Magnetization steps of spins 5/2 on a ring of 7 with second-neighbour bonds

All 7 sites have spin s = 5/2. H = Σ J Sᵢ·Sⱼ over 14 bonds:
J = 1 on 1–2, 1–3, 1–6, 1–7, 2–3, 2–4, 2–7, 3–4, 3–5, 4–5, 4–6, 5–6, 5–7, 6–7
Bound the lowest energy E(S) of each total spin. With M the total Sᶻ, which M are provably the ground state's in H − hM?

Bounds on E(S) are rounded outwards (lower ones down, upper ones up), and the largest ε is rounded up. Gaps, steps and percentages come from the printed numbers.

The polarized state has E(35/2) = 14×6.25 = 87.5. A magnon Σ uᵢS⁻ᵢ lowers this by ε if εuᵢ = Σⱼ J sⱼ(uᵢ − uⱼ). Here Σⱼ J sⱼ is 10 on every site, which leads to ε(ε³ − 35ε² + (1575/4)ε − 11375/8)² = 0. The largest ε is the top root of ε³ − 35ε² + (1575/4)ε − 11375/8, just under 15.6175 (2-fold). With each spin split into 2s spins 1/2, magnons are bosons whose hard cores and SᶻSᶻ repulsion (J > 0) only raise the energy, so E(35/2 − k) ≥ 87.5 − 15.6175k, and ε is the saturation field.

For S = 7/2, split H − 2.25M into solvable pieces, whose minima add up to a lower bound. S(A) sums the spins on the sites A, and a ⊗ b → c gives the sizes of two spins and of their sum. M′ is a piece's own M:
  0.25 S₁·S(3,6) is least at 5/2 ⊗ 5 → 5/2: 0.25×(−15) = −3.75; likewise S₂·S(4,7), S₃·S(1,5), S₄·S(2,6), S₅·S(3,7), S₆·S(1,4) and S₇·S(2,5)
  0.25 S(1,2,3)² − 0.75M′ is least at spin 1/2: 0.25×0.75 − 0.75×(1/2) = −0.1875; likewise S(1,2,7)², S(1,6,7)², S(2,3,4)², S(3,4,5)², S(4,5,6)² and S(5,6,7)²
Bonds in several pieces get their full J: 2×0.5 = 1 on 1–2; 0.5 + 2×0.25 = 1 on 1–3 (and bonds equivalent by symmetry). The pieces' fields total 3×0.75 = 2.25 on every site. Subtract the squares' s(s+1) terms, 45.9375. The sum is −7×3.75 − 7×0.1875 − 45.9375 = −73.5, so at M = S, E(S) ≥ −73.5 + 2.25S.

A moment bound minimizes ⟨H⟩ requiring only ⟨O†O⟩ ≥ 0 for spin polynomials O of a given degree (at degree 3, scalars and vectors on connected sites), and that S² acts as S(S+1) in the moments used. From degree 2 it also uses two facts about a sector's lowest state: ⟨[H, Sᵢ·Sⱼ×Sₖ]⟩ = 0, and ⟨[O, [H, O]]⟩ ≥ 0 for O = Σ c Sᵢ·Sⱼ. At S = 7/2 the sizes are 3 (<0.1 s), 27 (<0.1 s) and 154 (0.2 s) moments. Certified bounds on E(S), with the pieces retuned for each S:
S | multiplets | magnons ≥ | pieces ≥ | degree 1 ≥ | degree 2 ≥ | degree 3 ≥ | trial ≤
33/2 | 6 | 71.88 | 71.25 | 60.03 | 71.69 | 71.88 | 71.89
31/2 | 21 | 56.26 | 55.00 | 45.30 | 56.79 | 57.08 | 57.15
29/2 | 56 | 40.64 | 39.75 | 31.47 | 42.79 | 43.18 | 43.30
27/2 | 126 | 25.03 | 25.50 | 18.53 | 29.69 | 30.18 | 30.34
25/2 | 252 | 9.41 | 12.25 | 6.48 | 17.49 | 18.07 | 18.25
23/2 | 455 | −6.21 | 0.00 | −4.68 | 6.19 | 6.85 | 7.06
21/2 | 750 | −21.83 | −12.25 | −14.94 | −4.21 | −3.47 | −3.26
19/2 | 1140 | −37.44 | −22.00 | −24.31 | −13.70 | −12.91 | −12.69
17/2 | 1610 | −53.06 | −31.75 | −32.79 | −22.30 | −21.46 | −21.23
15/2 | 2121 | −68.68 | −40.50 | −40.37 | −29.99 | −29.12 | −28.89
13/2 | 2604 | −84.30 | −48.25 | −47.07 | −36.76 | −35.90 | −35.66
11/2 | 2975 | −99.91 | −55.00 | −52.87 | −42.63 | −41.78 | −41.54
9/2 | 3150 | −115.53 | −60.75 | −57.77 | −47.59 | −46.78 | −46.55
7/2 | 3060 | −131.15 | −65.63 | −61.79 | −51.63 | −50.88 | −50.66
5/2 | 2666 | −146.77 | −67.88 | −64.91 | −54.75 | −54.08 | −53.89
3/2 | 1974 | −162.38 | −70.13 | −67.15 | −56.96 | −56.38 | −56.24
1/2 | 1050 | −178.00 | −70.88 | −68.48 | −58.26 | −57.71 | −57.69

Relative to the spectrum's width, about 87.5 + 57.69 = 145.19, the worst gaps to the trial energies are 83% for magnons (at S = 1/2), 10% for pieces (at S = 7/2), 8.2% for degree 1 (at S = 33/2), 0.76% for degree 2 (at S = 13/2) and 0.17% for degree 3 (at S = 11/2).

M = S is lowest wherever its trial energy − hS is below the lower bound − hS′ of every other spin S′. That proves these steps below saturation:
  M = 1/2 between h = 0 and −56.38 + 57.69 = 1.31
  M = 3/2 between h = −56.24 + 57.71 = 1.47 and −54.08 + 56.24 = 2.16
  M = 5/2 between h = −53.89 + 56.38 = 2.49 and −50.88 + 53.89 = 3.01
  M = 7/2 between h = −50.66 + 54.08 = 3.42 and −46.78 + 50.66 = 3.88
  M = 9/2 between h = −46.55 + 50.88 = 4.33 and −41.78 + 46.55 = 4.77
  M = 11/2 between h = −41.54 + 46.78 = 5.24 and −35.9 + 41.54 = 5.64
  M = 13/2 between h = −35.66 + 41.78 = 6.12 and −29.12 + 35.66 = 6.54
  M = 15/2 between h = −28.89 + 35.9 = 7.01 and −21.46 + 28.89 = 7.43
  M = 17/2 between h = −21.23 + 29.12 = 7.89 and −12.91 + 21.23 = 8.32
  M = 19/2 between h = −12.69 + 21.46 = 8.77 and −3.47 + 12.69 = 9.22
  M = 21/2 between h = −3.26 + 12.91 = 9.65 and 6.85 + 3.26 = 10.11
  M = 23/2 between h = 7.06 + 3.47 = 10.53 and 18.07 − 7.06 = 11.01
  M = 25/2 between h = 18.25 − 6.85 = 11.4 and 30.18 − 18.25 = 11.93
  M = 27/2 between h = 30.34 − 18.07 = 12.27 and 43.18 − 30.34 = 12.84
  M = 29/2 between h = 43.3 − 30.18 = 13.12 and 57.08 − 43.3 = 13.78
  M = 31/2 between h = 57.15 − 43.18 = 13.97 and 71.88 − 57.15 = 14.73
  M = 33/2 between h = 71.89 − 57.08 = 14.81 and 87.5 − 71.89 = 15.61
The widest of these, at 1/35 of the full M, spans 8.4% of the saturation field.